A particle in a tetromino

· A ·
B C D

A to D are unit squares. Bound the lowest eigenvalue λ of the continuum −∇² in the lettered region, with ψ = 0 on its walls. How is the kinetic energy shared between the directions?

Bounds, including the ranges in percent, are rounded outwards (lower ones down, upper ones up). Gaps and those ranges come from the printed bounds.

Enlarging the region lowers λ, so the enclosing 3×2 box gives λ ≥ π²(1/9 + 1/4) ≥ 3.564. Rounding it into a disc of the same area 4 also lowers it (Faber–Krahn), so λ ≥ 2.4048²π/4 ≥ 4.542. Along a wall-to-wall chord of length ℓ, the kinetic energy is at least π²/ℓ² per unit probability. Summed over the axis-parallel chords through a point, 1/ℓ² is 1/9 + 1/4 = 13/36 in C; 1/9 + 1 = 10/9 in B and D; 1/4 + 1 = 5/4 in A. So λ ≥ 13π²/36 ≥ 3.564.

The inscribed 3×1 rectangle BCD gives λ ≤ 10π²/9 ≤ 10.97. A better trial state mixes the normalized ground states of two rectangles, each extended by zero: u₁ on BCD (3×1, level 10.97) and u₂ on AC (1×2, level 12.34). Where they overlap, (∫uᵢuⱼ, ∫∇uᵢ·∇uⱼ) is (0.429, 1.54) for u₁u₂. These are rounded to the safe side, and ψ = 5u₁ + 4u₂ has ∫ψ² ≥ 58.16 and ∫|∇ψ|² ≤ 533.29, so λ ≤ 9.170.

Hersch's method gives each shared edge its own number p, and adds p∫ψ² over that edge to the energy on one side and −p∫ψ² on the other, which changes nothing in total. Each square then separates into intervals with these Robin coefficients at their ends (∞ at walls), and λ is at least the lowest square's level. The table gives each interval's two coefficients and its ground state, with rounded constants and coordinates measured within the square, and adds up the exact levels, each rounded down.

square | x ends: ground state | y ends: ground state | level ≥
A | (∞, ∞): sin(πx) | (−1.7, ∞): sinh(1.55(1−y)) | 9.86 − 2.42 = 7.44
B | (∞, −1.7): sinh(1.55x) | (∞, ∞): sin(πy) | −2.42 + 9.86 = 7.44
C | (1.7, 1.7): cos(1.62x − 0.81) | (∞, 1.7): sin(2.22y) | 2.62 + 4.94 = 7.56
D | (−1.7, ∞): sinh(1.55(1−x)) | (∞, ∞): sin(πy) | −2.42 + 9.86 = 7.44

Hence λ ≥ 7.44, set by A, B and D. Subdividing tightens this. Each row below uses the optimal p on its grid for the lower bound, and Rayleigh–Ritz with piecewise biquadratic functions for the upper one. Graded parts grow as 1:3:5:… from both ends.

parts per side | numbers p | functions | lower | upper | gap/upper | time
1 | 3 | 7 | 7.52 | 8.42 | 11% | 7 ms
2 equal | 22 | 45 | 7.62 | 8.29 | 8.1% | 9 ms
4 equal | 108 | 217 | 7.88 | 8.21 | 4.0% | 20 ms
8 equal | 472 | 945 | 8.03 | 8.19 | 2.0% | 50 ms
8 graded | 472 | 945 | 8.100 | 8.169 | 0.84% | 50 ms
16 graded | 1968 | 3937 | 8.146 | 8.166 | 0.24% | 0.2 s

The certificate's 7.44 closes 80% of the gap between Faber–Krahn's 4.542 and the upper bound 8.166.

Let T be the ground state's kinetic energy along the x axis. Multiplying that term by t is the same as dividing lengths along the axis by √t, and the new level is at most 8.166 + (t − 1)T.

t | lower | upper | hence
0.25 | 4.488 | 4.500 | T ≤ 4.91
0.64 | 6.771 | 6.798 | T ≤ 3.88
0.81 | 7.485 | 7.517 | T ≤ 3.59
1.21 | 8.716 | 8.751 | T ≥ 2.61
1.44 | 9.247 | 9.283 | T ≥ 2.45
4 | 13.072 | 13.103 | T ≥ 1.63

With 8.146 ≤ λ ≤ 8.166, T is 31% to 45% of λ along x (the best trial state has 37.7%).